Borromean windows of AABC and its parts, in Morse wells

Particles move in the three-dimensional continuum at zero total momentum, with H = Σkᵢpᵢ² + gΣxᵢⱼ v(rᵢⱼ), p = −i∇ and v(r) = exp(−2r) − exp(−r). Here k = ħ²/2m is 1 for A, 1 for B and 1 for C, and x is 0.5 for AA, 1 for AB, 1 for AC and 0.5 for BC. Like particles are bosons. For AAB, AAC, ABC and AABC, numbered as written, bound the critical g above which H has negative spectrum. Which can be bound while none of their parts is?

Bounds are rounded outwards (lower ones down, upper ones up), which can only narrow a proved window. The table's ratios come from the printed bounds, and are also rounded outwards.

Counting nodes at zero energy shows that p² + gv first binds at g₀ ∈ [1.8283, 1.8284]. So a pair binds at g₀(kᵢ + kⱼ)/x, which is in [7.313, 7.314] for AA, [3.656, 3.657] for AB, [3.656, 3.657] for AC and [7.313, 7.314] for BC.
If the kinetic energy T is at least Σaᵢⱼpᵢⱼ², with each pᵢⱼ conjugate to rᵢⱼ, then H ≥ 0 for g ≤ g₀ min(a/x). The naive shares (kᵢ + kⱼ)/(number of bodies − 1) drop each pair's overall motion, and Hall and Post's (kᵢ + kⱼ)(mᵢ + mⱼ)/Σm do not. Better still, take a simplex with squared edges Dᵢⱼ, put (Dⱼₗ − Dᵢₗ)/2Dᵢⱼ of each spectator's pₗ into pᵢⱼ, match T whenever pᵢ = −pⱼ and the rest vanish, and tune D until a is nearly proportional to x. Shares and their equations are exact rationals, used unrounded, and decimals of a/x are rounded down. In the other direction, a trial state has negative energy above g = ⟨T⟩/⟨−Σxv⟩.

AAB. For AA and AB, the naive a/x = (2, 1) gives 1.828, and Hall and Post's (8/3, 4/3) gives 2.437. Edges D₁₂ = 26 and D₁₃ = 21 give p₁₂ = (p₁ − p₂)/2 and p₁₃ = (p₁ − p₃)/2 − (5/42)p₂. Matching needs
a₁₂ + (338/441) a₁₃ = 2
(1/4) a₁₂ + (505/441) a₁₃ = 2
so T = (668/841) p₁₂² + (1323/841) (p₁₃² + p₂₃²). Now a/x ≥ (1.588, 1.573), and nothing binds up to 2.875. A Gaussian with ⟨r²⟩ ≈ (23.1, 18.8) has ⟨T⟩ ≤ 0.4544 and ⟨Σxv⟩ ≤ −0.1061, so its energy is negative from g = 4.283.

AAC. For AA and AC, the naive a/x = (2, 1) gives 1.828, and Hall and Post's (8/3, 4/3) gives 2.437. Edges D₁₂ = 26 and D₁₃ = 21 give p₁₂ = (p₁ − p₂)/2 and p₁₃ = (p₁ − p₃)/2 − (5/42)p₂. Matching needs
a₁₂ + (338/441) a₁₃ = 2
(1/4) a₁₂ + (505/441) a₁₃ = 2
so T = (668/841) p₁₂² + (1323/841) (p₁₃² + p₂₃²). Now a/x ≥ (1.588, 1.573), and nothing binds up to 2.875. A Gaussian with ⟨r²⟩ ≈ (23.1, 18.8) has ⟨T⟩ ≤ 0.4544 and ⟨Σxv⟩ ≤ −0.1061, so its energy is negative from g = 4.283.

ABC. For AB, AC and BC, the naive a/x = (1, 1, 2) gives 1.828, and Hall and Post's (4/3, 4/3, 8/3) gives 2.437. Edges D₁₂ = 21, D₁₃ = 21 and D₂₃ = 26 give p₁₂ = (p₁ − p₂)/2 + (5/42)p₃, p₁₃ = (p₁ − p₃)/2 + (5/42)p₂ and p₂₃ = (p₂ − p₃)/2. Matching needs
a₁₂ + (64/441) a₁₃ + (1/4) a₂₃ = 2
(64/441) a₁₂ + a₁₃ + (1/4) a₂₃ = 2
(169/441) a₁₂ + (169/441) a₁₃ + a₂₃ = 2
so T = (1323/841) p₁₂² + (1323/841) p₁₃² + (668/841) p₂₃². Now a/x ≥ (1.573, 1.573, 1.588), and nothing binds up to 2.875. A Gaussian with ⟨r²⟩ ≈ (18.8, 18.8, 23.1) has ⟨T⟩ ≤ 0.4544 and ⟨Σxv⟩ ≤ −0.1061, so its energy is negative from g = 4.283.

AABC. For AA, AB, AC and BC, the naive a/x = (4/3, 2/3, 2/3, 4/3) gives 1.218, and Hall and Post's (2, 1, 1, 2) gives 1.828. Edges D₁₂ = 26, D₁₃ = 24, D₁₄ = 24 and D₃₄ = 26 give p₁₂ = (p₁ − p₂)/2, p₁₃ = (p₁ − p₃)/2 − (1/24)p₂ + (1/24)p₄, p₁₄ = (p₁ − p₄)/2 − (1/24)p₂ + (1/24)p₃ and p₃₄ = (p₃ − p₄)/2. Matching needs
a₁₂ + (169/288) a₁₃ + (169/288) a₁₄ = 2
(1/4) a₁₂ + (697/576) a₁₃ + (125/576) a₁₄ + (1/4) a₃₄ = 2
(1/4) a₁₂ + (125/576) a₁₃ + (697/576) a₁₄ + (1/4) a₃₄ = 2
(169/288) a₁₃ + (169/288) a₁₄ + a₃₄ = 2
so T = (73/121) p₁₂² + (144/121) (p₁₃² + p₂₃²) + (144/121) (p₁₄² + p₂₄²) + (73/121) p₃₄². Now a/x ≥ (1.206, 1.190, 1.190, 1.206), and nothing binds up to 2.175. A Gaussian with ⟨r²⟩ ≈ (20.7, 19.1, 19.1, 20.7) has ⟨T⟩ ≤ 0.6905 and ⟨Σxv⟩ ≤ −0.2131, so its energy is negative from g = 3.241.

Sums of correlated Gaussians (their number and time in brackets) give upper bounds. The last column is the critical g relative to the g at which one of the cluster's pairs first binds, so it is at most 1.
cluster | critical g ≥ | ≤, small basis | ≤, large basis | ratio
AAB | 2.875 | 3.394 (8, 0.2 s) | 3.372 (32, 1.9 s) | [0.786, 0.923]
AAC | 2.875 | 3.394 (8, 0.2 s) | 3.372 (32, 1.8 s) | [0.786, 0.923]
ABC | 2.875 | 3.427 (8, 0.1 s) | 3.373 (32, 1 s) | [0.786, 0.923]
AABC | 2.175 | 2.775 (10, 0.5 s) | 2.749 (48, 10 s) | [0.594, 0.752]
AAB is bound with no bound part for 3.372 < g ≤ 3.656. AAC is bound with no bound part for 3.372 < g ≤ 3.656. ABC is bound with no bound part for 3.373 < g ≤ 3.656. AABC is bound with no bound part for 2.749 < g ≤ 2.875.